Ground-state bootstrap of two coupled Kerr oscillators with one-photon driving

Bosonic modes a and b have, with no cut-off on the number of quanta,
  H = a†²a² − a†a + 2(a† + a) + 2b†²b² − b†b + (b† + b) + 2(a†b† + ab).
Bound its lowest eigenvalue E₀ on both sides.

Bounds, including derived ones, are rounded outwards (lower ones down, upper ones up). Widths and growth factors come from the printed numbers.

Means are taken in a ground state, averaged over complex conjugation, so they are real. The equations of motion are
  [a, H] = 2a†a² − a + 2b† + 2
  [b, H] = 4b†b² + 2a† − b + 1
Stationarity, ⟨[O, H]⟩ = 0, gives
  O = a: 2⟨a†a²⟩ − ⟨a⟩ + 2⟨b⟩ + 2 = 0
  O = b: 4⟨b†b²⟩ + 2⟨a⟩ − ⟨b⟩ + 1 = 0
  O = a²: 4⟨a†a³⟩ + 4⟨b†a⟩ + 4⟨a⟩ = 0
  O = a†b: −2⟨a†b†a²⟩ + 4⟨b†²ab⟩ + 2⟨a²⟩ − 2⟨b²⟩ + ⟨a⟩ − 2⟨b⟩ = 0
  O = ab: 2⟨a†a²b⟩ + 4⟨b†ab²⟩ + 2⟨a†a⟩ − 2⟨ab⟩ + 2⟨b†b⟩ + ⟨a⟩ + 2⟨b⟩ + 2 = 0
No operator lowers the ground energy, so ⟨O†[H, O]⟩ ≥ 0:
  O = a: −2⟨a†²a²⟩ + ⟨a†a⟩ − 2⟨ab⟩ − 2⟨a⟩ ≥ 0
  O = a†: 2⟨a†²a²⟩ + 3⟨a†a⟩ + 2⟨ab⟩ + 2⟨a⟩ − 1 ≥ 0
  O = b: −4⟨b†²b²⟩ − 2⟨ab⟩ + ⟨b†b⟩ − ⟨b⟩ ≥ 0
  O = b†: 4⟨b†²b²⟩ + 2⟨ab⟩ + 7⟨b†b⟩ + ⟨b⟩ − 1 ≥ 0
  O = a†a: −2⟨ab⟩ − 2⟨a⟩ ≥ 0
  O = a†b: 2⟨a†²b†a²b⟩ − 4⟨a†b†²ab²⟩ − 2⟨a†a²b⟩ + 4⟨a†b†ab⟩ + 2⟨b†ab²⟩ − 4⟨b†²b²⟩ − ⟨a†ab⟩ + 2⟨b†ab⟩ − 4⟨ab⟩ − ⟨b⟩ ≥ 0

For a short certificate, H equals −9.5 + v†Gv, where the positive pivots of G's Gaussian elimination show that it is a sum of squares:
  v = (ab, b†b, a†a, b, a, b†, a†, 1), G = [1.16, 0, 0, 0.702, 0.075, 0, 0, 1.48; 0, 2, −0.58, 0.319, −0.494, −0.319, −0.208, −1.97; 0, −0.58, 1, 0.109, −0.354, −0.184, 0.354, −1.42; 0.702, 0.319, 0.109, 0.698, −0.024, 0, 0.15, 0.218; 0.075, −0.494, −0.354, −0.024, 0.619, 0.37, 0, 2; 0, −0.319, −0.184, 0, 0.37, 0.242, 0.024, 1.101; 0, −0.208, 0.354, 0.15, 0, 0.024, 0.221, −0.354; 1.48, −1.97, −1.42, 0.218, 2, 1.101, −0.354, 9.037], pivots ≈ 1.2, 2.0, 0.83, 0.17, 0.098, 0.0046, 0.0044, 0.14
So E₀ ≥ −9.5.

By themselves, squares O†O with O above degree 2 add nothing, since their leading terms can't cancel. They count in the rows that impose both ⟨O†O⟩ ≥ 0 and ⟨O†[H, O]⟩ ≥ 0. The table has the least and greatest ⟨H⟩ that the constraints allow, for all O up to a degree, from exactly checked semidefinite duals. The width between them is relative to 2.11, the best upper bound's gain over the best coherent state, whose energy is about −6.473.

constraints | free moments | lower | upper | width | seconds
squares only | 37 | −8.600 | none | — | 0.06
both, degree 2 | 51 | −8.600 | −5.83 | 1.3 | 0.2
both, degree 3 | 120 | −8.5794 | −8.521 | 0.028 | 2
both, degree 4 | 228 | −8.57819865 | −8.5781969 | 8.3×10⁻⁷ | 29

A trial state with 30 oscillator states a mode gives E₀ ≤ −8.57819861. With constraints left out at degree 3, each bound's distance from the opposite end of the best interval, [−8.57819865, −8.57819861], grows by the factor in brackets:

restriction | lower | upper
O above degree 2 only annihilates | −8.596 (×15) | −6.50 (×36)
O above degree 2 has at most one creation operator | −8.590 (×9.8) | −7.89 (×12)
no O above degree 2 mixes modes | −8.590 (×9.8) | −7.18 (×24)
⟨O†[H, O]⟩ ≥ 0 only to degree 2, stationarity kept | −8.5820 (×3.2) | −8.16 (×7.3)
⟨O†O⟩ only to degree 2 | −8.596 (×15) | −8.25 (×5.7)

With ⟨H⟩ at most the trial state's energy, the constraints bound other means, beside uncertified values.

mean of | certified at degree 3 | an optimum with squares only
a†a | [2.1140, 2.1170] | 2.12
b†b | [1.1156, 1.1180] | 1.13
a†²a² | [3.3481, 3.3580] | 3.34
a† + a | [−2.6016, −2.5968] | −2.59
a†² + a² | [2.4086, 2.4144] | 2.37
a†b + b†a | [−1.4041, −1.3961] | −1.37
a†b† + ab | [−3.0704, −3.0632] | −3.07
a†b†ab | [2.7468, 2.7516] | 2.77

The best coherent state, rounded to a = −1.4 and b = 0.9, gives E₀ ≤ −6.456. On the Fock states |1, 0⟩, |1, 1⟩, |2, 1⟩, |3, 1⟩, |3, 2⟩,
  H = [−1, 1, 2√2, 0, 0; 1, −2, 2√2, 0, 0; 2√2, 2√2, −1, 2√3, 2√6; 0, 0, 2√3, 2, √2; 0, 0, 2√6, √2, 5],
and the vector (−0.41, −0.52, 1, −0.34, −0.38) gives E₀ ≤ −6.6. The ratio ⟨a†²a²⟩/⟨a†a⟩² is in [0.7470, 0.7514], so the number distribution is narrower than Poisson's. The variance of a + a† is in [0.868, 0.906], below the vacuum's 1. The covariance of a†a and b†b is positive, in [0.379, 0.394].